Stability against breakup of t d K⁻ K⁻ μ⁻

Five point charges move in continuous three-dimensional space, with H = Σ pᵢ²/2mᵢ + Σᵢ<ⱼ qᵢqⱼ/rᵢⱼ and ħ = 1. Particles 1 to 5 are t, d, K⁻, K⁻, μ⁻, with charges +1, +1, −1, −1, −1 and masses 26.58, 17.75, 4.672, 4.672, 1 in muon masses, so that energies are in muonic hartree. Only Coulomb forces act, and nothing decays. E is the bottom of the spectrum, at zero total momentum, with identical particles symmetric in space. Labels such as 13 name groups of particles. Is there a bound state, and by how much?

All bounds are rounded outwards (lower ones down, upper ones up). Percentages come from the printed numbers and, except the first trial function's, are rounded down.

By the HVZ theorem the continuum starts at the lowest breakup into two fragments. A trial energy proves binding only against lower bounds on those. A fragment with no attraction counts as 0, and a pair with attraction −g/r and ν = 1/mᵢ + 1/mⱼ has −g²/(2ν). Triples are bounded below by a verified local energy (Barta) or by their pairs, and quadruples by a splitting into triples or by H₂'s clamped-nuclei curve. Upper bounds come from Gaussians or from their own breakups. Rounded outwards:
13 (t K⁻), 14: g = 1, ν = 1/26.58 + 1/4.672, energy [−1.98679, −1.98678]
15 (t μ⁻): g = 1, ν = 1/26.58 + 1, energy [−0.48188, −0.48187]
23 (d K⁻), 24: g = 1, ν = 1/17.75 + 1/4.672, energy [−1.84926, −1.84925]
25 (d μ⁻): g = 1, ν = 1/17.75 + 1, energy [−0.47334, −0.47333]
123 (t d K⁻), 124: [−2.08680, −2.07829], at least 4.6% below its pair 13
125 (t d μ⁻): [−0.53992, −0.53857], at least 11% below its pair 15
134 (t K⁻ K⁻): [−2.09456, −2.08242], at least 4.8% below its pair 13
135 (t K⁻ μ⁻), 145: [−1.98998, −1.98678], not shown to be below its pair 13
234 (d K⁻ K⁻): [−1.94604, −1.93521], at least 4.6% below its pair 23
235 (d K⁻ μ⁻), 245: [−1.85212, −1.84925], not shown to be below its pair 23
1234 (t d K⁻ K⁻): [−4.37623, −4.04693]
1235 (t d K⁻ μ⁻), 1245: [−2.90009, −2.56503]
1345 (t K⁻ K⁻ μ⁻): [−2.25687, −2.08242]
2345 (d K⁻ K⁻ μ⁻): [−2.13407, −1.93521]

The breakups, up to symmetry, are:
fragments | their charges | energy
1234 + 5 | 0, −1 | [−4.37623, −4.04693]
235 + 14 | −1, 0 | [−3.83891, −3.83603]
135 + 24 | −1, 0 | [−3.83924, −3.83603]
1235 + 4 | 0, −1 | [−2.90009, −2.56503]
134 + 25 | −1, 0 | [−2.56790, −2.55575]
234 + 15 | −1, 0 | [−2.42792, −2.41708]
1345 + 2 | −2, +1 | [−2.25687, −2.08242]
123 + 45 | +1, −2 | [−2.08680, −2.07829]
2345 + 1 | −2, +1 | [−2.13407, −1.93521]
125 + 34 | +1, −2 | [−0.53992, −0.53857]
345 + 12 | −3, +2 | 0
The lowest is 1234 + 5.

A first trial function is exp(−Σ aᵢⱼrᵢⱼ²), with a₁₃ = a₁₄ = 1.9, a₁₅ = 0.0018, a₂₃ = a₂₄ = 1.6, a₂₅ = 0.0017 and the rest zero. Its kinetic energy is (3/2)Σaν ≈ (3/2)(2 × 1.9 × 0.2517 + 0.0018 × 1.038 + 2 × 1.6 × 0.2704 + 0.0017 × 1.056) ≈ 2.74. Each ⟨1/r⟩ is √(8/(πΩ)), where Ω is the pair's resistance in a network of conductances aᵢⱼ: Ω₁₂ = 0.5754, Ω₁₃ = Ω₁₄ = 0.4060, Ω₁₅ = 285.9, Ω₂₃ = Ω₂₄ = 0.4553, Ω₂₅ = 285.9, Ω₃₄ = 0.5714, Ω₃₅ = Ω₄₅ = 286.0. The potential energy is 2.104 − 2 × 2.504 − 0.09438 − 2 × 2.365 − 0.09438 + 2.111 + 2 × 0.09436 ≈ −5.52. The total, about −2.78, is 36% short of −4.37623.

Sums of such Gaussians, symmetrized and with every aᵢⱼ locally optimized as a random search adds terms, under a growing cap on their widths, give in ball arithmetic the upper bounds U. Margins are relative, and rounded down.
Gaussians | U | margin below −4.37623 | below −4.04693 (no proof) | seconds
1 | −3.272 | −25.3% | −19.2% | 0.2
4 | −3.833 | −12.5% | −5.29% | 0.8
12 | −4.009 | −8.40% | −0.938% | 2.4
35 | −4.04255 | −7.63% | −0.109% | 5.2
100 | −4.04683 | −7.53% | −0.00248% | 12
300 | −4.04718 | −7.52% | 0.00617% | 49

The best U is 2.5×10⁻⁴ below the fragments' own upper bound, but two upper bounds prove nothing. Binding stays unproved until 1234 + 5 can be shown to lie above −4.04718. A separate splitting of H into triples gives E ≥ −5.383, so the binding energy is at most 1.34.

In the last trial state (⟨1/r⟩ is rounded so as to raise the energy, and ⟨r⟩ is uncertified):
pairs | qᵢqⱼ | ⟨1/r⟩ | ⟨r⟩ | ⟨r⟩ of the pair alone
12 | +1 | 1.9753 | 0.620 | –
13, 14 | −1 | 3.0583 | 0.512 | 0.377
15 | −1 | 0.0091420 | 139 | 1.56
23, 24 | −1 | 2.8878 | 0.533 | 0.406
25 | −1 | 0.0091420 | 139 | 1.58
34 | +1 | 1.8228 | 0.715 | –
35, 45 | +1 | 0.0091421 | 139 | –